A Delsarte–Yudin test of the axes through an extended cyclic code of length 12 and dimension 6 over GF(3) as a ground state of 1/r³ on ℝP²³

N = 729 undirected axes in ℝ²⁴ act as classical particles. Two at an angle θ have the distance r = sin θ. The energy E sums 1/r³ over all 265356 pairs, and E₀ is its minimum. The candidate is the axes through the sequences of length 11 over GF(3) that obey the linear recurrence with characteristic polynomial z⁶ + 2z⁵ + 2z⁴ + 2z³ + z² + 1, each followed by its sum, with each symbol replaced by a vertex of an equilateral triangle centred at 0 and the whole vector normalized.

Bounds are rounded outwards (lower ones down, upper ones up). Unlike other decimals, differences from a bound (also as percentages) use its printed value.

Words that differ in w places have the inner product 1 − (1/8)w. The code is linear, and listing it gives each word's partners as 264 at w = 6, 440 at w = 9, 24 at w = 12. For axes these inner products are squared.

With t = cos²θ, a pair has f(t) = 1/(1 − t)^(3/2). The zonal polynomials of ℝP²³ are P₁ = (24t − 1)/23, P₂ = (728t² − 156t + 3)/575, P₃ = (1792t³ − 840t² + 84t − 1)/1035, P₄ = (78336t⁴ − 60928t³ + 13440t² − 840t + 7)/30015, P₅ = (1323008t⁵ − 1488384t⁴ + 548352t³ − 76160t² + 3360t − 21)/310155, … Decimals are calculated from unrounded values, and then rounded.
t | partners n | f | P₁ | P₂ | P₃ | P₄ | P₅
1/64 | 440 | 1.023904 | −5/184 | 379/294400 | 13/117760 | −0.00010233 | 4.8075×10⁻⁵
1/16 | 264 | 1.101649 | 1/46 | −5/736 | 1/736 | −19/85376 | 67/5293312
1/4 | 24 | 1.539601 | 5/23 | 19/1150 | −1/230 | −1/3335 | 7/20677
So E/N = ½ Σ n f = 389.152. The candidate's structure factors S_k = 1 + Σ n P_k are S₁ = 0, S₂ = 6237/36800, S₃ = 19179/14720, S₄ = 0.88903, S₅ = 1.0326, so it's a 1-design. Any configuration's S_k are sums of squares, and for h = Σ c_k P_k,
2E/N = 729c₀ − h(1) + Σ n (f − h) + Σ_(k≥1) c_k S_k.
A bound needs h ≤ f and c₁, c₂, … ≥ 0.

Interpolating f at its own 1/64, 1/64, 1/16, 1/16, 1/4, 1/4 gives Newton coefficients 1.023904, 1.560234, 2.097542, 2.620955, 4.039293, 6.028125, and h = 1.074109 + 1.992268 P₁ + 2.945249 P₂ + 3.631116 P₃ + 3.207795 P₄ + 1.413183 P₅. It proves E₀/N ≥ 384.380, and misses the candidate by (c₂S₂ + c₃S₃ + c₄S₄ + c₅S₅)/2 ≈ 4.77.

In an ideal 2-design, the 728 partners would have Σt = 235/8, Σt² = 521/208. Radau quadrature puts them at 0 and the root of 6110t − 521, that is at 0, 0.0853, with weights 383.51, 344.49. Let h touch f nearby. The divided differences of f at 0, 1/10, 1/10 are
order 0: 1, 1.171214, 1.171214
order 1: 1.712139, 1.952023
order 2: 2.398838
Newton's products expand as
t = 1/24 + (23/24) P₁
t(t − 1/10) = 1/1560 + (23/210) P₁ + (575/728) P₂
So h = 1.072877 + 1.90353 P₁ + 1.894686 P₂. The slack f − h = t(t − 1/10)² f⁽³⁾(ξ)/6 is nonnegative, like every derivative of f. Hence E₀/N ≥ (729c₀ − h(1))/2 ≈ (729 × 1.072877 − 4.871093)/2, and
388.628 ≤ E₀/N ≤ 389.152.

These bounds differ by 0.524, which is 29% of the 1.83 saved over random positions. Of the slack, 13.2% comes from t = 1/64, 6.6% from t = 1/16, 49.5% from t = 1/4 and 30.7% from S₂.

Lower degrees give 387.1 (degree 1, contacts at 0.04).